Raising a lower bound with T1 and T2 operators, a few at a time: 6 electrons in 5 orbitals of the triplet O=CC=[Si] with its O–C2 bond stretched to 1.65 Å

The triplet C₂H₂OSi (SMILES O=CC=[Si], with its heavy atoms numbered from the left), with its O–C2 bond stretched from 1.23 to 1.65 Å. Bond lengths in Å: C2–C3 1.37. We keep 6 electrons in 5 localized ROHF/6-31G orbitals of the triplet, and freeze the other 30. Filled in the mean field: 1 = s(Si), 2 = π(C2–C3). Half filled: 3 = p(O), 4 = p(Si). Empty: 5 = π*(C2–C3).

Let a_p and b_p remove an up and a down electron from orbital p, and E_pq = a_p†a_q + b_p†b_q. Then H = Σ h_pq E_pq + ½ Σ (pq|rs) (E_pq E_rs − δ_qr E_ps) is defined by these rounded integrals, with h_pq = h_qp and (pq|rs) = (qp|rs) = (rs|pq). Any others are set to zero. That can drop small repulsion integrals. With that and the rounding, this H is only a model of the active space. Energies are in millihartree.
h11 = −1748, h22 = −1697, h33 = −1575, h44 = −1497, h55 = −1389, h12 = 2, h14 = −1, h23 = −25, h24 = −21, h25 = 14, h34 = 24, h35 = −35, h45 = 25
(11|11) = 434, (11|22) = 191, (11|33) = 151, (11|44) = 343, (11|55) = 203, (22|22) = 423, (22|33) = 249, (22|44) = 231, (22|55) = 435, (33|33) = 785, (33|44) = 168, (33|55) = 244, (44|44) = 333, (44|55) = 240, (55|55) = 473
(12|12) = 2, (14|14) = 67, (15|15) = 6, (23|23) = 17, (24|24) = 27, (25|25) = 124, (35|35) = 12, (45|45) = 30
(11|23) = −7, (11|24) = 37, (11|25) = −15, (11|35) = 7, (11|45) = 48, (22|23) = −28, (22|24) = −43, (22|25) = −3, (22|34) = 2, (22|35) = 15, (22|45) = −53, (33|23) = 76, (33|24) = −26, (33|25) = 35, (33|35) = −64, (33|45) = −29, (44|23) = −10, (44|24) = 27, (44|25) = −7, (44|35) = 7, (44|45) = 30, (55|23) = −32, (55|24) = −39, (55|25) = −28, (55|35) = 21, (55|45) = −52
(12|14) = 11, (12|15) = 3, (14|15) = 20, (23|25) = 16, (23|35) = −12, (23|45) = 2, (24|25) = −34, (24|34) = −2, (24|35) = 4, (24|45) = 25, (25|34) = 2, (25|35) = −23, (25|45) = −26, (35|45) = 2

E₀ is the lowest energy of this finite-basis H for 6 electrons with total spin 1. ⟨H⟩ is linear in the moments γ_pq = ⟨E_pq⟩ and Γ(pq|rs) = ⟨E_pq E_rs⟩ − δ_qr γ_ps, the spin-free one- and two-electron reduced density matrices (RDMs). As H is real, we can take the state to be real, with γ_pq = γ_qp and Γ(pq|rs) = Γ(rs|pq) = Γ(qp|sr). Minimizing ⟨H⟩ over all values of the moments that meet a chosen set of necessary conditions is a semidefinite program, and gives a lower bound (the variational 2-RDM method, or bootstrap).

Our operators are the excitations E_pq, the triplet excitations M_pq = √6 b_p†a_q, the singlet pairs S_pq = b_q a_p + b_p a_q, the triplet pairs T_pq = √6 a_q a_p, the hole pairs S† and T†, and c_p = √2 a_p and c†. The square roots only clear fractions. Averaging a state over all directions of its spin leaves γ and Γ unchanged, so we always do so, for trial states too. Then γ and Γ determine the averages of our operators' products, through ⟨a_p†a_q⟩ = γ_pq/2, ⟨a_p†b_r†b_s a_q⟩ = [2Γ(pq|rs) + Γ(ps|rq)]/6 and ⟨a_p†a_r†a_s a_q⟩ = [Γ(pq|rs) − Γ(ps|rq)]/6, and the same with a and b exchanged.

The N-representability conditions that we impose are:
- Sum rules, two for the number of electrons and one for the total spin: Σ γ_pp = 6, Σ_r Γ(pq|rr) = 5γ_pq and Σ Γ(pq|qp) = −10.
- The square O†O has ⟨O†O⟩ ≥ 0 for every real combination O of the operators in a chosen basis, so that their moment matrix ⟨A†B⟩ is positive semidefinite. It has a block for each type of operator, and the constant 1 counts as type E. Complete blocks give the P (S, T), Q (S†, T†) and G (E, M) conditions.

For a cubic operator O, the three-body terms cancel in the anticommutator {O†, O} = O†O + OO†, which we take as its square. So ⟨{O†, O}⟩ ≥ 0 is one more condition on the same moments (Erdahl). Cubic operators in the basis get blocks of their own, with entries ⟨{A†, B}⟩. The blocks Ec and Ma hold the products E_pq c_r (spin 1/2) and M_pq a_r (spin 3/2), and if complete they give the T2 condition. Sc and Ta hold S_pq c_r (spin 1/2) and T_pq a_r (spin 3/2), and give T1. Not all are independent, as S_pq c_r + S_qr c_p + S_rp c_q = 0.

This H is small enough to diagonalize, so we do that first. To make a trial state, we take the main kets of the exact lowest state, and optimize and round their amplitudes. This trial state, which we don't normalize, gives an upper bound. In its kets, pq creates the singlet pair a_p†b_q† + a_q†b_p†, pp creates a_p†b_p†, and a lone p creates a_p†.
ψ = 500|11 22 3 4⟩ − 92|11 55 3 4⟩ − 33|11 44 3 5⟩ + 29|11 34 2 5⟩ + 24|11 55 2 3⟩ − 21|11 45 2 3⟩ − 20|11 33 4 5⟩ − 20|11 55 2 4⟩ + 11|22 44 3 5⟩ − 9|11 44 2 5⟩ + 7|11 44 2 3⟩ + 6|11 25 3 4⟩ − 4|11 33 2 5⟩ − 3|22 55 3 4⟩
Its energy is U ≈ −6371.935, and its correlation energy, counted from its first ket, is 32. The orbitals hold 2.00, 1.91, 1.00, 1.00 and 0.09 electrons. By the gap we mean U minus the lower bound, and by a gain or loss a rise or fall of the lower bound. We also use E₀ to judge our progress and decide when to stop.

We start with every linear and quadratic operator in the basis. The bound is then −6374.525.

At each step we look for single operators or small groups that would rule out the current minimizer, and shortlist them, mainly by cheap estimates that use ψ. We try each candidate by solving again, and keep the one that raises the bound most per operator. Those that we show or work through are picked afterwards: the winner, and a sample that favours large gains and violations. Choices are made before rounding, and ties or very near ties are broken arbitrarily. Gains, losses and computed bounds follow from the rounded gaps, so a very small gain or loss shows as zero. Moments, matrix entries, weights and other diagnostics are each rounded from unrounded values, so they can disagree in the last digits, or show as zero when small. Numbers are computed in floating point unless they are called proved. Proved bounds are rounded outwards, and the windows between them come from the printed numbers, as do percentages. By the minimizer we mean the optimal moments, taken near their analytic centre if they aren't unique.

The dual solution is a certificate: it writes ⟨H⟩ as the bound plus nonnegative terms, such as weighted squares. A term's slack is its value in ψ, so the slacks add up to the gap and show where the bound, or ψ, falls short. In a tight certificate, an operator's square can therefore have a large weight only if the operator nearly annihilates ψ. A certificate's split into squares isn't unique, so squares that we quote in different places can come from different splits.

Step 1. The gap is 2.590. We try 22 candidates, and show 7.
Slack in each block or other part of the certificate, leaving out any that rounds to zero: E 0.70, M 0.91, S 0.62, S† 0.36.
Gains from some candidates: E32c5 → 0.057; E32c5, E34c2, E35c2 and E35c4 → 0.152; E42c5 and E45c5 → 0.028; S22c5, S23c4, S23c5, S34c5 and S44c3 → 0.406; S23c5 → 0.078; S23c5, S34c2, S35c2, S45c3 and S55c2 → 0.340; S34c2 and S55c2 → 0.025.
A larger group can help where its members can't. So when progress is slow, we may also add many of a block's operators at once, and repeatedly drop those that the certificate needs least. Of the groups along the way that are small enough for one step (never over 14) and keep over 15% of the gain that the pruning starts with, we take the one that gains most per operator. Blocks that are hardly violated or lack fewer than four operators are left out. A dash means that the operators added gain too little to be worth pruning, or that pruning left no such group. In block Ec the pruning starts from only 64 of the missing operators.
block | lowest eigenvalue if complete | missing operators | gain from all | group left by pruning | its gain | per operator
Ec | −0.10 | 125 | 2.508 | E13c1, E22c4, E23c2, E24c2, E25c4, E33c5, E42c2, E43c5, E44c5, E45c2, E52c4, E53c5, E54c5, E55c4 | 0.422 | 0.030
Ma | −0.027 | 50 | 0.248 | M22a5, M24a5, M32a3, M33a5, M42a4, M42a5, M44a5, M52a4, M52a5, M54a5 | 0.188 | 0.019
Sc | −0.12 | 50 | 2.038 | S22c5, S24c5, S55c4 | 0.369 | 0.123
We keep S22c5, S24c5 and S55c4.

Step 2. The gap is 2.221. We try 32 candidates, and show 5.
Terms with most slack, taking at most one from each block: the square of M25 − 0.19 M52 − 0.12 M44 + 0.1 M55 + … with weight 69 has 0.8; the square of E33 + 0.34 E25 − 0.33 E35 − 1.11 + … with weight 151 has 0.5.
Gains from some candidates: E32c4, E32c5, E34c5 and E35c5 → 0.116; E32c5 → 0.021; S22c4 → 0.030; S33c2, S34c2, S44c3, S45c3 and S55c2 → 0.364; S55c2 → 0.014.
We again add many operators at once and prune them. In block Ec the pruning starts from only 64 of the missing operators.
block | lowest eigenvalue if complete | missing operators | gain from all | group left by pruning | its gain | per operator
Ec | −0.079 | 125 | 2.139 | – | – | –
Ma | −0.013 | 50 | 0.089 | – | – | –
Sc | −0.080 | 47 | 1.669 | S22c4, S44c5, S45c2, S55c2 | 0.319 | 0.080
We keep S22c4, S44c5, S45c2 and S55c2.

Step 3. The gap is 1.902. We try 31 candidates, and show 13.
Slack by part: E 0.44, M 0.58, S 0.41, S† 0.22, Sc 0.25.
(a) The minimizer has Γ(23|32) = −0.980 (−0.959 in ψ; coefficient 17 in ⟨H⟩) and γ55 = 0.101 (0.091 in ψ). For A = S23c5,
⟨{A†, A}⟩ = 4 − 2γ22 − 2γ33 − 2γ55 + 2Γ(22|33) + Γ(22|55) + 2Γ(23|32) + Γ(33|55) = −0.032
So O = A has ⟨{O†, O}⟩ = −0.032, against 0.0090 in ψ.
Adding S23c5 gains 0.091.
(b) The minimizer has Γ(22|34) = −0.05 (−0.01 in ψ; coefficient 4 in ⟨H⟩). For A = S34c2, B = S33c2, C = S44c2 and D = S35c4,
⟨{A†, A}⟩ = 4 − 2γ22 − 2γ33 − 2γ44 + Γ(22|33) + Γ(22|44) + 2Γ(33|44) + 2Γ(34|43) = 0.06
⟨{A†, B}⟩ = −4γ34 + 2Γ(22|34) + 4Γ(33|34) = −0.086, ⟨{B†, B}⟩ = 8 − 4γ22 − 8γ33 + 4Γ(22|33) + 4Γ(33|33) = 0.04
⟨{A†, C}⟩ = −4γ34 + 2Γ(22|34) + 4Γ(34|44) = −0.07, ⟨{B†, C}⟩ = 4Γ(34|34) = 0.01, ⟨{C†, C}⟩ = 8 − 4γ22 − 8γ44 + 4Γ(22|44) + 4Γ(44|44) = 0.01
⟨{A†, D}⟩ = γ25 − Γ(23|35) + Γ(24|45) − Γ(25|33) = −0.22, ⟨{B†, D}⟩ = 2Γ(24|35) = −0.02, ⟨{C†, D}⟩ = −2Γ(23|45) − 2Γ(25|43) = 0.05, ⟨{D†, D}⟩ = 4 − 2γ33 − 2γ44 − 2γ55 + Γ(33|44) + 2Γ(33|55) + 2Γ(35|53) + Γ(44|55) = 0.99
So O = A + 0.7B + 0.6C + 0.2D has ⟨{O†, O}⟩ = −0.15, against 0.030 in ψ.
Adding S33c2, S34c2, S35c4 and S44c2 gains 0.424.
(c) The minimizer has Γ(23|32) = −0.980 (−0.959 in ψ; coefficient 17 in ⟨H⟩). For A = E32c5,
⟨{A†, A}⟩ = 2γ33 + Γ(22|55) + 2Γ(23|32) − Γ(33|55) = −0.027
So O = A has ⟨{O†, O}⟩ = −0.027, against 0.015 in ψ.
Adding E32c5 gains 0.052.
Gains from other candidates: S11c2 → 0.015; S25c3 → 0.039; S33c2, S34c2 and S35c4 → 0.315; S33c5 → 0.012; S34c2 and S35c4 → 0.127; S34c2 and S44c2 → 0.167; S34c5 → 0.075; S44c2 → 0.080; S44c3 → 0.036; S55c3 → 0.049.
We keep S33c2, S34c2, S35c4 and S44c2. The new certificate has S35c4 in the square of S24c5 − 0.74 S22c5 − 0.72 S34c2 − 0.59 S33c2 − 0.17 S35c4 + …, with weight 8.8, and its cross terms with S35c4 supply 3.5 of the coefficient 8 of Γ(24|35) in ⟨H⟩.

Step 4. The gap is 1.478. We try 33 candidates, and show 10.
Terms with most slack: the square of M25 − 0.19 M52 − 0.11 M22 − 0.11 M44 + … with weight 65 has 0.42; the square of E33 − 0.4 E35 − 0.34 E44 − 1.11 + … with weight 80 has 0.27.
(a) The minimizer has Γ(23|32) = −0.979 (−0.959 in ψ; coefficient 17 in ⟨H⟩) and γ55 = 0.098 (0.091 in ψ). For A = S23c5,
⟨{A†, A}⟩ = 4 − 2γ22 − 2γ33 − 2γ55 + 2Γ(22|33) + Γ(22|55) + 2Γ(23|32) + Γ(33|55) = −0.030
So O = A has ⟨{O†, O}⟩ = −0.030, against 0.0090 in ψ.
Adding S23c5 gains 0.129.
(b) The minimizer has Γ(22|35) = 0.033 (0.001 in ψ; coefficient 30 in ⟨H⟩) and Γ(33|35) = 0.013 (0.007 in ψ; coefficient −128 in ⟨H⟩). For A = S35c2 and B = S33c2,
⟨{A†, A}⟩ = 4 − 2γ22 − 2γ33 − 2γ55 + Γ(22|33) + Γ(22|55) + 2Γ(33|55) + 2Γ(35|53) = 0.003
⟨{A†, B}⟩ = −4γ35 + 2Γ(22|35) + 4Γ(33|35) = 0.031, ⟨{B†, B}⟩ = 8 − 4γ22 − 8γ33 + 4Γ(22|33) + 4Γ(33|33) = 0.033
So O = A − 0.6B has ⟨{O†, O}⟩ = −0.022, against 0.0081 in ψ.
Adding S35c2 gains 0.214.
(c) The minimizer has Γ(23|32) = −0.979 (−0.959 in ψ; coefficient 17 in ⟨H⟩). For A = E32c5,
⟨{A†, A}⟩ = 2γ33 + Γ(22|55) + 2Γ(23|32) − Γ(33|55) = −0.024
So O = A has ⟨{O†, O}⟩ = −0.024, against 0.015 in ψ.
Adding E32c5 gains 0.058.
Gains from other candidates: S22c3 → 0.044; S23c4 → 0.032; S23c5, S35c2 and S55c3 → 0.536; S24c3 → 0.032; S44c3 → 0.103; S45c3 → 0.038; S55c3 → 0.040.
We keep S35c2, which takes three electrons from π(C2–C3), p(O) and π*(C2–C3). Since S35c2 takes an electron from the nearly empty π*(C2–C3), and its adjoint puts an electron into the nearly full π(C2–C3), both nearly annihilate ψ, and its square averages to only 0.0043 there. The new certificate has S35c2 in the square of S35c2 − 0.86 S24c5 − 0.79 S45c2 − 0.7 S33c2 + …, with weight 7.4, and its cross terms with S35c2 supply −42 of the coefficient −128 of Γ(33|35) in ⟨H⟩.

Step 5. The gap is 1.264. We try 38 candidates, and show 10.
Slack by part: E 0.19, M 0.41, S 0.06, S† 0.28, Sc 0.32.
(a) The minimizer has Γ(23|32) = −0.972 (−0.959 in ψ; coefficient 17 in ⟨H⟩) and γ55 = 0.098 (0.091 in ψ). For A = S23c5 and B = S55c3,
⟨{A†, A}⟩ = 4 − 2γ22 − 2γ33 − 2γ55 + 2Γ(22|33) + Γ(22|55) + 2Γ(23|32) + Γ(33|55) = −0.017
⟨{A†, B}⟩ = 2γ25 − 2Γ(23|35) − 2Γ(25|33) − 2Γ(25|55) = −0.16, ⟨{B†, B}⟩ = 8 − 4γ33 − 8γ55 + 4Γ(33|55) + 4Γ(55|55) = 3.90
So O = A + 0.04B has ⟨{O†, O}⟩ = −0.024, against 0.0072 in ψ.
Adding S23c5 and S55c3 gains 0.322, and separately they gain 0.081 and 0.119.
(b) The minimizer has γ55 = 0.098 (0.091 in ψ) and Γ(22|44) = 1.898 (1.906 in ψ). For A = S45c2, B = S22c4, C = S55c4 and D = S11c2,
⟨{A†, A}⟩ = 4 − 2γ22 − 2γ44 − 2γ55 + Γ(22|44) + Γ(22|55) + 2Γ(44|55) + 2Γ(45|54) = 0.03976
⟨{A†, B}⟩ = 2γ25 − 2Γ(22|25) − 2Γ(24|45) − 2Γ(25|44) = 0.3181, ⟨{B†, B}⟩ = 8 − 8γ22 − 4γ44 + 4Γ(22|22) + 4Γ(22|44) = 3.901
⟨{A†, C}⟩ = 2γ25 + 2Γ(24|45) − 2Γ(25|55) = −0.3176, ⟨{B†, C}⟩ = 4Γ(25|25) = −1.420, ⟨{C†, C}⟩ = 8 − 4γ44 − 8γ55 + 4Γ(44|55) + 4Γ(55|55) = 3.911
⟨{A†, D}⟩ = 4Γ(14|15) = −0.1319, ⟨{B†, D}⟩ = −4Γ(12|14) = −0.02, ⟨{C†, D}⟩ = 0, ⟨{D†, D}⟩ = 8 − 8γ11 − 4γ22 + 4Γ(11|11) + 4Γ(11|22) = 7.60
So O = A − 0.06B + 0.06C + 0.02D has ⟨{O†, O}⟩ = −0.00036, against 0.0029 in ψ.
Adding S11c2 gains 0.042.
(c) The minimizer has Γ(23|32) = −0.972 (−0.959 in ψ; coefficient 17 in ⟨H⟩). For A = E32c5 and B = E35c5,
⟨{A†, A}⟩ = 2γ33 + Γ(22|55) + 2Γ(23|32) − Γ(33|55) = −0.012
⟨{A†, B}⟩ = Γ(23|35) + Γ(25|55) = 0.08, ⟨{B†, B}⟩ = γ33 − Γ(33|55) + Γ(55|55) = 0.98
So O = A − 0.1B has ⟨{O†, O}⟩ = −0.018, against 0.015 in ψ.
Adding E32c5 and E35c5 gains 0.040, and separately they gain 0.015 and 0.000.
Gains from other candidates: S22c3 → 0.143; S22c3, S23c5 and S33c4 → 0.279; S23c5 → 0.081; S23c5, S33c4 and S55c3 → 0.412; S34c5 → 0.047; S44c3 → 0.104; S55c3 → 0.119.
We keep S23c5 and S55c3. The new certificate has S55c3 in the square of S33c2 − S35c2 + 0.84 S23c5 + 0.14 S55c3 + …, with weight 5.5, and its cross terms with S55c3 supply −5.8 of the coefficient −24 of Γ(23|35) in ⟨H⟩.

Step 6. The gap is 0.942. We try 33 candidates, and show 8.
Slack by part: E 0.12, M 0.23, S 0.03, S† 0.20, Sc 0.36.
(a) The minimizer has Γ(24|44) = 0.026 (0.020 in ψ; coefficient 54 in ⟨H⟩) and Γ(35|44) = 0.018 (0.008 in ψ; coefficient 14 in ⟨H⟩). For A = S34c2, B = S44c3, C = S45c2 and D = S35c4,
⟨{A†, A}⟩ = 4 − 2γ22 − 2γ33 − 2γ44 + Γ(22|33) + Γ(22|44) + 2Γ(33|44) + 2Γ(34|43) = 0.058
⟨{A†, B}⟩ = 2γ24 + 2Γ(23|34) − 2Γ(24|44) = −0.0263, ⟨{B†, B}⟩ = 8 − 4γ33 − 8γ44 + 4Γ(33|44) + 4Γ(44|44) = 0.028
⟨{A†, C}⟩ = −2γ35 + Γ(22|35) + 2Γ(34|45) + 2Γ(35|44) = 0.008, ⟨{B†, C}⟩ = 2Γ(23|54) = 0.014, ⟨{C†, C}⟩ = 4 − 2γ22 − 2γ44 − 2γ55 + Γ(22|44) + Γ(22|55) + 2Γ(44|55) + 2Γ(45|54) = 0.040
⟨{A†, D}⟩ = γ25 − Γ(23|35) + Γ(24|45) − Γ(25|33) = −0.212, ⟨{B†, D}⟩ = 2γ45 − 2Γ(33|45) − 2Γ(34|53) − 2Γ(44|45) = 0.001, ⟨{C†, D}⟩ = γ23 − Γ(23|55) + Γ(24|43) − Γ(25|53) = −0.009, ⟨{D†, D}⟩ = 4 − 2γ33 − 2γ44 − 2γ55 + Γ(33|44) + 2Γ(33|55) + 2Γ(35|53) + Γ(44|55) = 0.98
So O = A + 0.8B − 0.4C + 0.2D has ⟨{O†, O}⟩ = −0.019, against 0.017 in ψ.
Adding S44c3 gains 0.138.
(b) The minimizer has Γ(23|34) = −0.023 (−0.018 in ψ; coefficient 0 in ⟨H⟩) and Γ(22|45) = −0.029 (−0.008 in ψ; coefficient −106 in ⟨H⟩). For A = E32c5, B = E34c5 and C = E32c4,
⟨{A†, A}⟩ = 2γ33 + Γ(22|55) + 2Γ(23|32) − Γ(33|55) = 0.0149
⟨{A†, B}⟩ = 2Γ(23|34) + Γ(24|55) = −0.0207, ⟨{B†, B}⟩ = 2γ33 − Γ(33|55) + 2Γ(34|43) + Γ(44|55) = 0.0678
⟨{A†, C}⟩ = Γ(22|45) − Γ(33|45) = 0.000, ⟨{B†, C}⟩ = −Γ(23|35) + Γ(24|45) = −0.213, ⟨{C†, C}⟩ = 2γ33 + Γ(22|44) + 2Γ(23|32) − Γ(33|44) = 0.98
So O = A + 0.8B + 0.18C has ⟨{O†, O}⟩ = −0.0044, against 0.016 in ψ.
Adding E32c4, E32c5 and E34c5 gains 0.003, though none of them helps alone.
Gains from other candidates: S11c2 → 0.047; S22c3 → 0.084; S23c4 → 0.018; S33c4 → 0.090; S33c5 → 0.082; S34c5 → 0.035.
We keep S44c3, which takes three electrons from p(O) and p(Si). The new certificate has S44c3 in the square of S35c2 − 0.73 S44c3 + 0.69 S45c2 + 0.49 S44c2 + …, with weight 5.3, and its cross terms with S44c3 supply −15 of the coefficient −20 of Γ(23|44) in ⟨H⟩.

Step 7. The gap is 0.804. We try 33 candidates, and show 7.
Terms with most slack: the square of M25 − 0.18 M52 − 0.1 M44 − 0.09 M11 + … with weight 50 has 0.24; the square of S24c5 − 0.98 S45c2 − 0.59 S34c2 − 0.59 S33c2 + … with weight 7.3 has 0.13.
(a) The minimizer has γ45 = −0.029 (−0.020 in ψ; coefficient 50 in ⟨H⟩) and γ55 = 0.0947 (0.0914 in ψ). For A = S55c2, B = S45c2, C = S22c4 and D = S22c3,
⟨{A†, A}⟩ = 8 − 4γ22 − 8γ55 + 4Γ(22|55) + 4Γ(55|55) = 0.01700
⟨{A†, B}⟩ = −4γ45 + 2Γ(22|45) + 4Γ(45|55) = −0.00588, ⟨{B†, B}⟩ = 4 − 2γ22 − 2γ44 − 2γ55 + Γ(22|44) + Γ(22|55) + 2Γ(44|55) + 2Γ(45|54) = 0.0398
⟨{A†, C}⟩ = −4Γ(25|45) = −0.1574, ⟨{B†, C}⟩ = 2γ25 − 2Γ(22|25) − 2Γ(24|45) − 2Γ(25|44) = 0.3168, ⟨{C†, C}⟩ = 8 − 8γ22 − 4γ44 + 4Γ(22|22) + 4Γ(22|44) = 3.900
⟨{A†, D}⟩ = −4Γ(25|35) = −0.1727, ⟨{B†, D}⟩ = −2Γ(24|35) − 2Γ(25|34) = 0.013, ⟨{C†, D}⟩ = −4γ34 + 4Γ(22|34) = 0.008, ⟨{D†, D}⟩ = 8 − 8γ22 − 4γ33 + 4Γ(22|22) + 4Γ(22|33) = 3.92
So O = A − 0.5B + 0.08C + 0.05D has ⟨{O†, O}⟩ = −0.00079, against 0.0012 in ψ.
Adding S22c3 gains 0.056.
(b) The minimizer has γ55 = 0.0947 (0.0914 in ψ) and Γ(23|33) = 0.0042 (0.0017 in ψ; coefficient 152 in ⟨H⟩). For A = S33c5, B = S23c5 and C = S55c3,
⟨{A†, A}⟩ = 8 − 8γ33 − 4γ55 + 4Γ(33|33) + 4Γ(33|55) = 0.0005
⟨{A†, B}⟩ = −4γ23 + 4Γ(23|33) + 2Γ(23|55) = 0.0054, ⟨{B†, B}⟩ = 4 − 2γ22 − 2γ33 − 2γ55 + 2Γ(22|33) + Γ(22|55) + 2Γ(23|32) + Γ(33|55) = 0.008
⟨{A†, C}⟩ = 4γ35 − 4Γ(33|35) − 4Γ(35|55) = 0.00, ⟨{B†, C}⟩ = 2γ25 − 2Γ(23|35) − 2Γ(25|33) − 2Γ(25|55) = −0.14, ⟨{C†, C}⟩ = 8 − 4γ33 − 8γ55 + 4Γ(33|55) + 4Γ(55|55) = 3.90
So O = A − 0.8B − 0.03C has ⟨{O†, O}⟩ = −0.0062, against 0.012 in ψ.
Adding S33c5 gains 0.063.
Gains from other candidates: S11c2 → 0.053; S23c4 → 0.014; S24c3 → 0.014; S33c4 → 0.037; S45c3 → 0.010.
We keep S33c5, which takes three electrons from p(O) and π*(C2–C3). The new certificate has S33c5 in the square of S55c2 + 0.93 S22c5 + 0.87 S33c5 − 0.39 S33c2 + …, with weight 7.1, and its cross terms with S33c5 supply 19 of the coefficient 28 of γ25 in ⟨H⟩.

In tables, O combines the new operators, and perhaps some already in the basis, so that its square has a negative average at the minimizer.

Step 8. The gap is 0.741. We try 37 candidates, and show 4.
add | O | ⟨{O†, O}⟩ | in ψ | gain
S11c2 | S45c2 + 0.3 S44c2 + 0.3 S55c2 + 0.08 S55c4 − 0.04 S22c4 + 0.02 S11c2 | −0.0014 | 0.0024 | 0.054
S24c3, S33c4, S45c3 | S33c5 − 0.9 S35c4 − 0.9 S45c3 − 0.7 S33c4 + 0.6 S44c3 − 0.2 S24c3 | −0.011 | 0.0069 | 0.074
S24c3, S34c5 | S34c5 + 0.8 S33c5 + 0.5 S44c3 + 0.3 S44c5 − 0.23 S24c3 | −0.0023 | 0.019 | 0.029
S33c4 | S35c2 − 0.8 S33c2 + 0.5 S33c4 − 0.3 S44c3 − 0.06 S55c3 | −0.0029 | 0.0077 | 0.045
We keep S11c2, which takes three electrons from s(Si) and π(C2–C3).

Step 9. The gap is 0.687. We try 36 candidates, and show 5.
add | O | ⟨{O†, O}⟩ | in ψ | gain
S23c4, S33c4, S34c5 | S34c5 + 0.9 S33c5 − 0.7 S33c4 + 0.5 S44c3 + 0.2 S23c4 | −0.0067 | 0.0070 | 0.062
S24c3, S33c4, S34c5 | S34c5 + 0.9 S33c5 − 0.6 S33c4 + 0.5 S44c3 − 0.2 S24c3 | −0.0074 | 0.0079 | 0.062
S24c3, S33c4, S45c3 | S33c5 − S35c4 − S45c3 − 0.7 S33c4 + 0.5 S44c3 − 0.2 S24c3 | −0.0084 | 0.0078 | 0.062
S24c3, S34c5 | S34c5 + 0.9 S33c5 + 0.5 S44c3 + 0.3 S44c5 − 0.23 S24c3 | −0.0024 | 0.020 | 0.024
S33c4 | S35c2 − 0.8 S33c2 + 0.5 S33c4 − 0.3 S44c3 − 0.06 S55c3 | −0.0027 | 0.0077 | 0.034
We keep S33c4, which takes three electrons from p(O) and p(Si).

Step 10. The gap is 0.653. We try 32 candidates, and show 3.
add | O | ⟨{O†, O}⟩ | in ψ | gain
S22c3 | S55c2 − 0.94 S24c5 − 0.7 S23c5 + 0.08 S55c4 + 0.06 S22c3 + 0.02 S11c2 | −0.0013 | 0.010 | 0.032
S24c3, S34c5 | S34c5 + 0.9 S33c5 − 0.6 S33c4 + 0.5 S44c3 − 0.23 S24c3 − 0.02 S22c4 | −0.0034 | 0.0093 | 0.028
S24c3, S45c3 | S33c5 − S35c4 − S45c3 − 0.7 S33c4 + 0.5 S44c3 − 0.23 S24c3 | −0.0023 | 0.011 | 0.028
We keep S22c3, which takes three electrons from π(C2–C3) and p(O). To see why S55c2 and S22c3 go together, note that S55c2|11 55 2 4⟩ = S22c3|11 22 3 4⟩. These kets have amplitudes −20 and 500 in ψ, so they cancel in S55c2 + 0.04 S22c3. Its square averages to 0.010 in ψ, against 0.016 for S55c2 alone.

Step 11. The gap is 0.621. We try 34 candidates, and show 6.
Slack by part: E 0.02, M 0.22, S 0.01, S† 0.10, Sc 0.27.
Gains from some candidates: S11c4 → 0.013; S23c4 → 0.011; S24c3 and S34c5 → 0.019; S24c3 and S45c3 → 0.019; S25c1, S35c1 and S44c1 → 0.000; S34c5 → 0.011.
We again add many operators at once and prune them. In block Ec the pruning starts from only 64 of the missing operators.
block | lowest eigenvalue if complete | missing operators | gain from all | group left by pruning | its gain | per operator
Ec | −0.012 | 125 | 0.544 | – | – | –
Ma | −0.00060 | 50 | 0.008 | – | – | –
Sc | −0.0044 | 31 | 0.069 | S11c4, S22c1, S23c1, S24c1, S25c1, S33c1, S35c1, S44c1, S45c1, S55c1 | 0.036 | 0.0036
We keep S11c4, which takes three electrons from s(Si) and p(Si).

Step 12. The gap is 0.608. We try 31 candidates, and show 2.
add | O | ⟨{O†, O}⟩ | in ψ | gain
S24c3, S34c5 | S34c5 + 0.9 S33c5 − 0.6 S33c4 + 0.5 S44c3 + 0.3 S44c5 − 0.2 S24c3 | −0.0013 | 0.0081 | 0.014
S34c5 | (no short one found with round coefficients and a sizeable violation) | – | – | 0.010
We keep S34c5, which takes three electrons from p(O), p(Si) and π*(C2–C3).

Step 13. The gap is 0.598. We try 36 candidates, and show 6.
Terms with most slack: the square of M25 − 0.18 M52 − 0.1 M44 + 0.07 M42 + … with weight 46 has 0.20; the square of S24c5 − 0.71 S35c2 − 0.66 S45c2 + 0.63 S23c5 + … with weight 7.7 has 0.11; the square of S11† − 0.26 S33† − 0.1 S23† + 0.07 S45† + … with weight 127 has 0.042.
Gains from some candidates: E11c3 and E13c1 → 0.009; S14c2 → 0.000; S22c1, S33c1 and S35c1 → 0.001; S23c4 → 0.004; S24c3 → 0.004; S33c1 and S35c1 → 0.000.
We again add many operators at once and prune them. In block Ec the pruning starts from only 64 of the missing operators.
block | lowest eigenvalue if complete | missing operators | gain from all | group left by pruning | its gain | per operator
Ec | −0.011 | 125 | 0.523 | E11c3, E13c1, E22c3, E23c2, E23c5, E25c3, E25c5, E33c3, E43c4, E44c3, E52c3, E53c2, E53c5, E55c3 | 0.126 | 0.0090
Ma | −0.0012 | 50 | 0.021 | M12a4, M21a5, M24a5, M31a2, M31a3, M41a2, M41a3, M41a4, M51a2, M51a3, M51a4 | 0.010 | 0.0009
Sc | −0.0030 | 29 | 0.046 | S11c3, S22c1, S23c1, S24c1, S24c3, S25c1, S33c1, S35c1, S44c1, S45c1, S55c1 | 0.040 | 0.0036
We keep E11c3, E13c1, E22c3, E23c2, E23c5, E25c3, E25c5, E33c3, E43c4, E44c3, E52c3, E53c2, E53c5 and E55c3.

Step 14. The gap is 0.472. We try 51 candidates, and show 4.
add | O | ⟨{O†, O}⟩ | in ψ | gain
E43c5, E53c3 | (no short one found with round coefficients and a sizeable violation) | – | – | 0.034
S24c3 | S33c5 + 0.8 S34c5 − 0.4 S33c4 + 0.4 S44c3 + 0.3 S55c2 − 0.16 S24c3 | −0.0015 | 0.0062 | 0.010
S25c1 | S45c2 − 0.9 S24c5 + 0.4 S25c1 − 0.1 S22c4 + 0.1 S55c4 + 0.02 S11c2 | −0.00044 | 0.0065 | 0.001
S25c1, S35c1, S44c1 | S25c1 − 0.9 S24c5 + 0.3 S44c1 − 0.2 S35c1 − 0.04 S22c4 + 0.04 S55c4 | −0.0015 | 0.0029 | 0.001
We keep E43c5 and E53c3.

Step 15. The gap is 0.438. We try 53 candidates, and show 2.
Terms with most slack: the square of E13c1 − 0.68 E23c2 − 0.51 E53c5 + 0.47 E53c3 + … with weight 29 has 0.13; the square of S24c5 − 0.65 S45c2 − 0.27 S33c2 − 0.24 S34c2 + … with weight 21 has 0.11.
add | O | ⟨{O†, O}⟩ | in ψ | gain
E42c3 | (no short one found with round coefficients and a sizeable violation) | – | – | 0.033
M11a3, M11a5 | M11a3 − 0.9 M11a5 | −0.0010 | 0 | 0.003
We keep E42c3, which takes two electrons from π(C2–C3) and p(O) and puts one into p(Si).

Steps 16 to 22, showing only what we keep:
step | gap | add | O | ⟨{O†, O}⟩ | in ψ | gain
16 | 0.405 | E52c2 | (no short one found with round coefficients and a sizeable violation) | – | – | 0.011
17 | 0.394 | E32c5, E35c2 | (no short one found with round coefficients and a sizeable violation) | – | – | 0.018
18 | 0.376 | E34c4 | (no short one found with round coefficients and a sizeable violation) | – | – | 0.014
19 | 0.362 | E42c2, E45c2, E45c5 | (no short one found with round coefficients and a sizeable violation) | – | – | 0.044
20 | 0.318 | E44c2 | (no short one found with round coefficients and a sizeable violation) | – | – | 0.020
21 | 0.298 | E33c5 | (no short one found with round coefficients and a sizeable violation) | – | – | 0.015
22 | 0.283 | E15c1 | (no short one found with round coefficients and a sizeable violation) | – | – | 0.017

At step 14 we also tried adding many operators at once and pruning them, but got no better small group. With 48 operators added, the bound is −6372.201 and the gap is 0.266. We stop here to keep the program small.

Gains from completing one block: Ec → 0.191; Ma → 0.003; Sc → 0.046; Ta → 0.000.
Completing every cubic block would leave a gap of 0.065.

To see which of the first 18 choices still matter, we take each out of the final basis in turn:
operators | gain when added | loss if removed now
S22c5, S24c5, S55c4 | 0.369 | 0.761
S22c4, S44c5, S45c2, S55c2 | 0.319 | 0.466
S33c2, S34c2, S35c4, S44c2 | 0.424 | 0.309
S35c2 | 0.214 | 0.098
S23c5, S55c3 | 0.322 | 0.090
S44c3 | 0.138 | 0.081
S33c5 | 0.063 | 0.059
S11c2 | 0.054 | 0.050
S33c4 | 0.034 | 0.032
S22c3 | 0.032 | 0.025
S11c4 | 0.013 | 0.020
S34c5 | 0.010 | 0.008
E11c3, E13c1, E22c3, E23c2, E23c5, E25c3, E25c5, E33c3, E43c4, E44c3, E52c3, E53c2, E53c5, E55c3 | 0.126 | 0.332
E43c5, E53c3 | 0.034 | 0.048
E42c3 | 0.033 | 0.022
E52c2 | 0.011 | 0.035
E32c5, E35c2 | 0.018 | 0.055
E34c4 | 0.014 | 0.023

The sum-of-squares certificate for the conditions that we chose, rounded to rational numbers and verified in exact arithmetic, proves E₀ ≥ −6372.202. These are some of its main squares:
weight | operator | slack
106 | E25 + 0.3 E33 + 0.19 E52 − 0.34 + … | 0.011
60 | S22† + 0.23 S44† + 0.18 S55† − 0.13 S45† + … | 0.001
37 | E13c1 − 0.61 E23c2 − 0.46 E53c5 − 0.45 E35c2 + … | 0.062
25 | S24c5 − 0.4 S34c2 − 0.39 S33c2 − 0.26 S45c2 + … | 0.043
23 | S45c2 − 0.48 S34c2 − 0.44 S33c5 − 0.35 S33c2 + … | 0.019
19 | S35c2 − 0.55 S33c2 + 0.39 S55c2 − 0.38 S33c5 + … | 0.016
Note that S22†|11 55 3 4⟩ = S55†|11 22 3 4⟩. These kets have amplitudes −92 and 500 in ψ, so they cancel in S22† + 0.18 S55†. Its square averages to 0.023 in ψ, against 0.15 for S22† alone.
Note that E23c2|11 22 3 4⟩ = E13c1|11 22 3 4⟩. So this ket of ψ is annihilated by E23c2 − E13c1. Its square averages to 0.10 in ψ, against 1.9 for E23c2 alone.
Since S55c2 takes an electron from the nearly empty π*(C2–C3), and its adjoint puts an electron into the nearly full π(C2–C3), both nearly annihilate ψ, and its square averages to only 0.016 there.

With the trial state, we have proved −6372.202 ≤ E₀ ≤ −6371.935, a window of 0.267, or 0.83% of ψ's correlation energy. Our earlier diagonalization gave E₀ ≈ −6371.974, so the lower bound is off by 0.228 and the upper by 0.039.